Three bosons around a charge 26 in a plasma of screening length 25/13

In atomic units and in the continuum, three bosons around a fixed nucleus have H = Σ (pᵢ²/2 − 26y(rᵢ)) + Σ y(rᵢⱼ), with y = e^(−0.52r)/r and three pairs. Bound the lowest energy E.

Final and intermediate bounds are rounded outwards (lower ones down, upper ones up). Gaps come from the printed bounds.

1. Hulthén's potential. The s levels of Hulthén's −26δ/(e^(δr) − 1) are −(26/k − kδ/2)₊²/2, for k = 1, 2, …. The same formula with k > ℓ bounds the others, as lowering the centrifugal 1/r² to δ²/(4 sinh²(δr/2)) keeps it solvable. With δ = 0.52 that potential lies below −26y, so without repulsion E ≥ −3·25.74²/2 ≥ −993.83.
δ = 1.04 fits better: with x = 0.52r, y exceeds δ/(e^(δr) − 1) by 0.52e^(−x)(1/x − 1/sinh x) ≤ 0.52x·e^(−x)/6 < 0.52/16. That costs at most 0.845 a particle, and E ≥ −3·(25.48²/2 + 0.845) ≥ −976.39.

2. Bazley's projection. That potential's ground state is (e^(−25.48r) − e^(−26.52r))/r, at −324.6152, and everything else lies at least 253.0944 higher. In it
⟨e^(0.52r)⟩ = (1/50.44 − 2/51.48 + 1/52.52)/(1/50.96 − 2/52 + 1/53.04) ≤ 1.031,
⟨r·e^(0.52r)⟩ = (1/50.44² − 2/51.48² + 1/52.52²)/(1/50.96 − 2/52 + 1/53.04) ≤ 0.06008.
As 1/y(r₁₂) ≤ (r₁ + r₂)e^(0.52(r₁ + r₂)), Cauchy–Schwarz makes y(r₁₂) at least 1/(2·1.031·0.06008) ≥ 8.072 times the projector on two such orbitals. With n particles in the orbital, the extra energy is at least 3·8.072 (n = 3), 8.072 + 253.0944 (n = 2), 2·253.0944 (n = 1) or 3·253.0944 (n = 0). So E ≥ −976.39 + 3·8.072 ≥ −952.18.

3. Trial states. In e^(−26r), ⟨y(r)⟩ = 4·26³/52.52² ≥ 25.4876. The distance u = r₁₂ has the density (8788u² + 456976u³ + 23762752u⁴/3)e^(−52u), so ⟨y(r₁₂)⟩ = 26³/(2·52.52²) + 2·26⁴/52.52³ + 4·26⁵/52.52⁴ ≤ 15.742. Hence E ≤ 3·(26²/2 − 26·25.4876) + 3·15.742 ≤ −926.80.
In e^(−25.4r), ⟨y(r)⟩ = 4·25.4³/51.32² ≥ 24.8878 and ⟨y(r₁₂)⟩ = 25.4³/(2·51.32²) + 2·25.4⁴/51.32³ + 4·25.4⁵/51.32⁴ ≤ 15.367. Hence E ≤ 3·(25.4²/2 − 26·24.8878) + 3·15.367 ≤ −927.40.

Result: −952.18 ≤ E ≤ −927.40. Relative to the trial state's total binding, 927.40, the gaps are 7.2% (δ = 0.52), 5.3% (δ = 1.04) and 2.7% (Bazley). With one particle fewer the energy is at least −2·(324.6152 + 0.845) + 8.072 ≥ −642.85, so the last one is bound by at least 284.55.

Second case. Three bosons around a fixed nucleus have H = Σ (pᵢ²/2 − 26y(rᵢ)) + Σ y(rᵢⱼ), with y = e^(−1.3r)/r and three pairs.

1. Hulthén's potential. With δ = 1.3 that potential lies below −26y, so without repulsion E ≥ −3·25.35²/2 ≥ −963.94.
δ = 2.6 fits better: with x = 1.3r, y exceeds δ/(e^(δr) − 1) by 1.3e^(−x)(1/x − 1/sinh x) ≤ 1.3x·e^(−x)/6 < 1.3/16. That costs at most 2.113 a particle, and E ≥ −3·(24.7²/2 + 2.113) ≥ −921.48.

2. Bazley's projection. That potential's ground state is (e^(−24.7r) − e^(−27.3r))/r, at −305.045, and everything else lies at least 250.965 higher. In it
⟨e^(1.3r)⟩ = (1/48.1 − 2/50.7 + 1/53.3)/(1/49.4 − 2/52 + 1/54.6) ≤ 1.080,
⟨r·e^(1.3r)⟩ = (1/48.1² − 2/50.7² + 1/53.3²)/(1/49.4 − 2/52 + 1/54.6) ≤ 0.06397.
As 1/y(r₁₂) ≤ (r₁ + r₂)e^(1.3(r₁ + r₂)), Cauchy–Schwarz makes y(r₁₂) at least 1/(2·1.080·0.06397) ≥ 7.237 times the projector on two such orbitals. With n particles in the orbital, the extra energy is at least 3·7.237 (n = 3), 7.237 + 250.965 (n = 2), 2·250.965 (n = 1) or 3·250.965 (n = 0). So E ≥ −921.48 + 3·7.237 ≥ −899.77.

3. Trial states. In e^(−26r), ⟨y(r)⟩ = 4·26³/53.3² ≥ 24.7471. The distance u = r₁₂ has the density (8788u² + 456976u³ + 23762752u⁴/3)e^(−52u), so ⟨y(r₁₂)⟩ = 26³/(2·53.3²) + 2·26⁴/53.3³ + 4·26⁵/53.3⁴ ≤ 15.018. Hence E ≤ 3·(26²/2 − 26·24.7471) + 3·15.018 ≤ −871.21.
In e^(−25.3r), ⟨y(r)⟩ = 4·25.3³/51.9² ≥ 24.0484 and ⟨y(r₁₂)⟩ = 25.3³/(2·51.9²) + 2·25.3⁴/51.9³ + 4·25.3⁵/51.9⁴ ≤ 14.583. Hence E ≤ 3·(25.3²/2 − 26·24.0484) + 3·14.583 ≤ −871.89.

Result: −899.77 ≤ E ≤ −871.89. Relative to the trial state's total binding, 871.89, the gaps are 10.6% (δ = 1.3), 5.7% (δ = 2.6) and 3.2% (Bazley). With one particle fewer the energy is at least −2·(305.045 + 2.113) + 7.237 ≥ −607.08, so the last one is bound by at least 264.81.

Third case. Three bosons around a fixed nucleus have H = Σ (pᵢ²/2 − 26y(rᵢ)) + Σ y(rᵢⱼ), with y = e^(−2.6r)/r and three pairs.

1. Hulthén's potential. With δ = 2.6 that potential lies below −26y, so without repulsion E ≥ −3·24.7²/2 ≥ −915.14.
δ = 5.2 fits better: with x = 2.6r, y exceeds δ/(e^(δr) − 1) by 2.6e^(−x)(1/x − 1/sinh x) ≤ 2.6x·e^(−x)/6 < 2.6/16. That costs at most 4.225 a particle, and E ≥ −3·(23.4²/2 + 4.225) ≥ −834.02.

2. Bazley's projection. That potential's ground state is (e^(−23.4r) − e^(−28.6r))/r, at −273.78, and everything else lies at least 243.36 higher. In it
⟨e^(2.6r)⟩ = (1/44.2 − 2/49.4 + 1/54.6)/(1/46.8 − 2/52 + 1/57.2) ≤ 1.168,
⟨r·e^(2.6r)⟩ = (1/44.2² − 2/49.4² + 1/54.6²)/(1/46.8 − 2/52 + 1/57.2) ≤ 0.07144.
As 1/y(r₁₂) ≤ (r₁ + r₂)e^(2.6(r₁ + r₂)), Cauchy–Schwarz makes y(r₁₂) at least 1/(2·1.168·0.07144) ≥ 5.992 times the projector on two such orbitals. With n particles in the orbital, the extra energy is at least 3·5.992 (n = 3), 5.992 + 243.36 (n = 2), 2·243.36 (n = 1) or 3·243.36 (n = 0). So E ≥ −834.02 + 3·5.992 ≥ −816.05.

3. Trial states. In e^(−26r), ⟨y(r)⟩ = 4·26³/54.6² ≥ 23.5827. The distance u = r₁₂ has the density (8788u² + 456976u³ + 23762752u⁴/3)e^(−52u), so ⟨y(r₁₂)⟩ = 26³/(2·54.6²) + 2·26⁴/54.6³ + 4·26⁵/54.6⁴ ≤ 13.911. Hence E ≤ 3·(26²/2 − 26·23.5827) + 3·13.911 ≤ −783.71.
In e^(−25.2r), ⟨y(r)⟩ = 4·25.2³/53² ≥ 22.7881 and ⟨y(r₁₂)⟩ = 25.2³/(2·53²) + 2·25.2⁴/53³ + 4·25.2⁵/53⁴ ≤ 13.418. Hence E ≤ 3·(25.2²/2 − 26·22.7881) + 3·13.418 ≤ −784.65.

Result: −816.05 ≤ E ≤ −784.65. Relative to the trial state's total binding, 784.65, the gaps are 16.6% (δ = 2.6), 6.3% (δ = 5.2) and 4.0% (Bazley). With one particle fewer the energy is at least −2·(273.78 + 4.225) + 5.992 ≥ −550.02, so the last one is bound by at least 234.63.